A sum of squares for eight Majorana fermions with seven couplings

The γᵢ are Hermitian, with γᵢγⱼ + γⱼγᵢ = 2δᵢⱼ, and act on 16 states, of both fermion parities. A string is a Hermitian product such as iγ₁γ₂, and squares to 1. Enclose the lowest eigenvalue E₀ of
  (a) H = −iγ₄γ₇ + 2γ₁γ₂γ₃γ₄ − γ₁γ₃γ₄γ₆ − γ₁γ₆γ₇γ₈ − γ₂γ₆γ₇γ₈ − 2γ₃γ₄γ₆γ₈ − 2γ₃γ₅γ₆γ₈
  (b) H = −iγ₄γ₇ + γ₁γ₂γ₃γ₄ − γ₁γ₃γ₄γ₆ + γ₁γ₆γ₇γ₈ − γ₂γ₆γ₇γ₈ + γ₃γ₄γ₆γ₈ − γ₃γ₅γ₆γ₈

Bounds are rounded outwards (lower ones down, upper ones up). Unless stated otherwise, percentages come from the rounded numbers as printed.

(a) Giving each term its own lowest eigenvalue, E₀ ≥ −10. The aim is to write the energy as a constant plus squares A†A, whose means cannot be negative. Take
  A₁ = 2 − 6γ₁γ₃γ₄γ₆ + 4γ₂γ₆ − 2iγ₁γ₃γ₆γ₇ − 2γ₃γ₄γ₇γ₈ − 2γ₁γ₂γ₃γ₄γ₇γ₈ + γ₂γ₃γ₄γ₆γ₇γ₈
    A₁†A₁ = 69 − 24γ₁γ₃γ₄γ₆ + 48γ₁γ₂γ₃γ₄ − 24iγ₄γ₇ − 24γ₁γ₆γ₇γ₈ − 24γ₂γ₆γ₇γ₈ − 12γ₁γ₂γ₇γ₈
  A₂ = 6γ₁γ₆γ₇γ₈ − γ₂γ₆ − 4γ₁γ₃γ₄γ₇ − 4γ₁γ₃γ₅γ₇
    A₂†A₂ = 69 + 12γ₁γ₂γ₇γ₈ − 48γ₃γ₄γ₆γ₈ − 48γ₃γ₅γ₆γ₈
Let W = A₁†A₁ + A₂†A₂, and compare it with the energy term by term:
operator | coefficient in W | in 24H
iγ₄γ₇ | −24 | −24
γ₁γ₂γ₃γ₄ | 48 | 48
γ₁γ₃γ₄γ₆ | −24 | −24
γ₁γ₆γ₇γ₈ | −24 | −24
γ₂γ₆γ₇γ₈ | −24 | −24
γ₃γ₄γ₆γ₈ | −48 | −48
γ₃γ₅γ₆γ₈ | −48 | −48
γ₁γ₂γ₇γ₈ | −12 + 12 = 0 | 0
1 | 69 + 69 = 138 | 0
So 24H = W − 138. As ⟨W⟩ ≥ 0, E₀ ≥ −23/4 = −5.75.

For an upper bound, start from the uniform mixture with γ₁γ₃γ₄γ₆ = γ₃γ₅γ₆γ₈ = γ₁γ₆γ₇γ₈ = 1. With c = cos θ and s = sin θ, U = exp(iθG/2) has U†PU = cP + i·sPG if P anticommutes with G. Apply U in turn for
  G = iγ₄γ₅, c₁ = 4/5, s₁ = −3/5
  G = iγ₂γ₃γ₄γ₆γ₇γ₈, c₂ = 15/17, s₂ = −8/17
  G = iγ₁γ₂, c₃ = 15/17, s₃ = 8/17
  G = γ₁γ₃γ₆γ₇, c₄ = 12/13, s₄ = 5/13
Only products of the fixed strings have nonzero means in the starting state, so ⟨iγ₄γ₇⟩ = c₁c₂c₃s₄ = 900/3757, ⟨γ₁γ₂γ₃γ₄⟩ = s₂ = −8/17, ⟨γ₁γ₃γ₄γ₆⟩ = c₁c₂c₃c₄ = 2160/3757, ⟨γ₁γ₆γ₇γ₈⟩ = c₂c₃c₄ = 2700/3757, ⟨γ₂γ₆γ₇γ₈⟩ = c₂s₃ = 120/289, ⟨γ₃γ₄γ₆γ₈⟩ = −s₁ = 3/5, ⟨γ₃γ₅γ₆γ₈⟩ = c₁c₂ = 12/17. This gives ⟨H⟩ = −900/3757 + 2·(−8/17) − 2160/3757 − 2700/3757 − 120/289 − 2·(3/5) − 2·(12/17) ≤ −5.5013.

Hence −5.75 ≤ E₀ ≤ −5.5013, a gap of 4.5% of the trial energy's depth below the spectrum's mean (at 0). Numerically (uncertified) E₀ ≈ −5.7445, so the upper bound has 98% of the slack. Of the unrounded lower bound's slack in the ground state, in shares rounded to add up, the squares in turn hold 50%, 50%.

(b) Term by term, E₀ ≥ −7. Take
  A₁ = 3 − iγ₁γ₂γ₃γ₇ + 3γ₁γ₂γ₆γ₈ − 3γ₃γ₄γ₇γ₈ − 3γ₁γ₂γ₄γ₅γ₆γ₈ − 2γ₁γ₃γ₄γ₆γ₇γ₈ − 3γ₂γ₃γ₄γ₆γ₇γ₈
    A₁†A₁ = 50 + 18γ₁γ₂γ₆γ₈ − 18γ₃γ₄γ₇γ₈ − 6iγ₃γ₄γ₅γ₆γ₇γ₈ + 12γ₂γ₃γ₄γ₇ − 18γ₁γ₃γ₄γ₇ − 12γ₂γ₃γ₅γ₇ + 18γ₁γ₃γ₅γ₇
  A₂ = 1 − 4γ₂γ₆γ₇γ₈ + γ₁γ₂ + iγ₂γ₄γ₆γ₈ − γ₂γ₃γ₄γ₇ + γ₂γ₃γ₅γ₇ + γ₁γ₂γ₃γ₄γ₇γ₈ + γ₁γ₃γ₄γ₆γ₇γ₈
    A₂†A₂ = 23 − 8γ₂γ₆γ₇γ₈ − 2γ₂γ₃γ₄γ₇ + 2γ₂γ₃γ₅γ₇ + 8γ₁γ₆γ₇γ₈ − 8iγ₄γ₇ + 8γ₃γ₄γ₆γ₈ − 8γ₃γ₅γ₆γ₈ − 8γ₁γ₃γ₄γ₆ + 8γ₁γ₂γ₃γ₄ + 2γ₁γ₃γ₄γ₇ − 2γ₁γ₃γ₅γ₇ + 2γ₃γ₄γ₇γ₈ + 2iγ₃γ₄γ₅γ₆γ₇γ₈ − 2γ₁γ₂γ₆γ₈ − 2γ₁γ₄γ₅γ₈
  A₃ = 3iγ₄γ₅ − 3iγ₁γ₈ − 2γ₃γ₆γ₇γ₈ − iγ₂γ₃γ₄γ₇ − iγ₂γ₃γ₅γ₇
    A₃†A₃ = 24 + 18γ₁γ₄γ₅γ₈ − 12iγ₃γ₄γ₅γ₆γ₇γ₈ − 6γ₂γ₃γ₅γ₇ + 6γ₂γ₃γ₄γ₇
Let W = A₁†A₁ + 9A₂†A₂ + A₃†A₃:
operator | in W | in 72H
iγ₄γ₇ | 9·(−8) = −72 | −72
γ₁γ₂γ₃γ₄ | 9·8 = 72 | 72
γ₁γ₃γ₄γ₆ | 9·(−8) = −72 | −72
γ₁γ₆γ₇γ₈ | 9·8 = 72 | 72
γ₂γ₆γ₇γ₈ | 9·(−8) = −72 | −72
γ₃γ₄γ₆γ₈ | 9·8 = 72 | 72
γ₃γ₅γ₆γ₈ | 9·(−8) = −72 | −72
γ₁γ₂γ₆γ₈ | 18 + 9·(−2) = 0 | 0
γ₃γ₄γ₇γ₈ | −18 + 9·2 = 0 | 0
iγ₃γ₄γ₅γ₆γ₇γ₈ | −6 + 9·2 − 12 = 0 | 0
γ₂γ₃γ₄γ₇ | 12 + 9·(−2) + 6 = 0 | 0
γ₁γ₃γ₄γ₇ | −18 + 9·2 = 0 | 0
γ₂γ₃γ₅γ₇ | −12 + 9·2 − 6 = 0 | 0
γ₁γ₃γ₅γ₇ | 18 + 9·(−2) = 0 | 0
γ₁γ₄γ₅γ₈ | 9·(−2) + 18 = 0 | 0
1 | 50 + 9·23 + 24 = 281 | 0
So 72H = W − 281. Thus E₀ ≥ −281/72 ≥ −3.9028.

For an upper bound, start from the uniform mixture with γ₁γ₃γ₄γ₆ = γ₃γ₅γ₆γ₈ = 1, γ₁γ₆γ₇γ₈ = −1. Apply U in turn for
  G = iγ₄γ₅, c₁ = 15/17, s₁ = 8/17
  G = iγ₁γ₂, c₂ = 15/17, s₂ = −8/17
  G = γ₁γ₄γ₆γ₈, c₃ = 12/13, s₃ = 5/13
  G = iγ₂γ₃γ₄γ₆γ₇γ₈, c₄ = 24/25, s₄ = 7/25
Then ⟨iγ₄γ₇⟩ = c₂s₃ = 75/221, ⟨γ₁γ₂γ₃γ₄⟩ = −c₂c₃s₄ = −252/1105, ⟨γ₁γ₃γ₄γ₆⟩ = c₁c₂c₃c₄ = 2592/3757, ⟨γ₁γ₆γ₇γ₈⟩ = −c₂c₃c₄ = −864/1105, ⟨γ₂γ₆γ₇γ₈⟩ = −s₂ = 8/17, ⟨γ₃γ₄γ₆γ₈⟩ = −s₁c₃ = −96/221, ⟨γ₃γ₅γ₆γ₈⟩ = c₁c₄ = 72/85. This gives ⟨H⟩ = −75/221 − 252/1105 − 2592/3757 − 864/1105 − 8/17 − 96/221 − 72/85 ≤ −3.7912.

Hence −3.9028 ≤ E₀ ≤ −3.7912, a gap of 2.9% of the trial energy's depth below the spectrum's mean (at 0). Numerically E₀ ≈ −3.8730, so the upper bound has 73% of the slack. The squares hold 37%, 7%, 56%.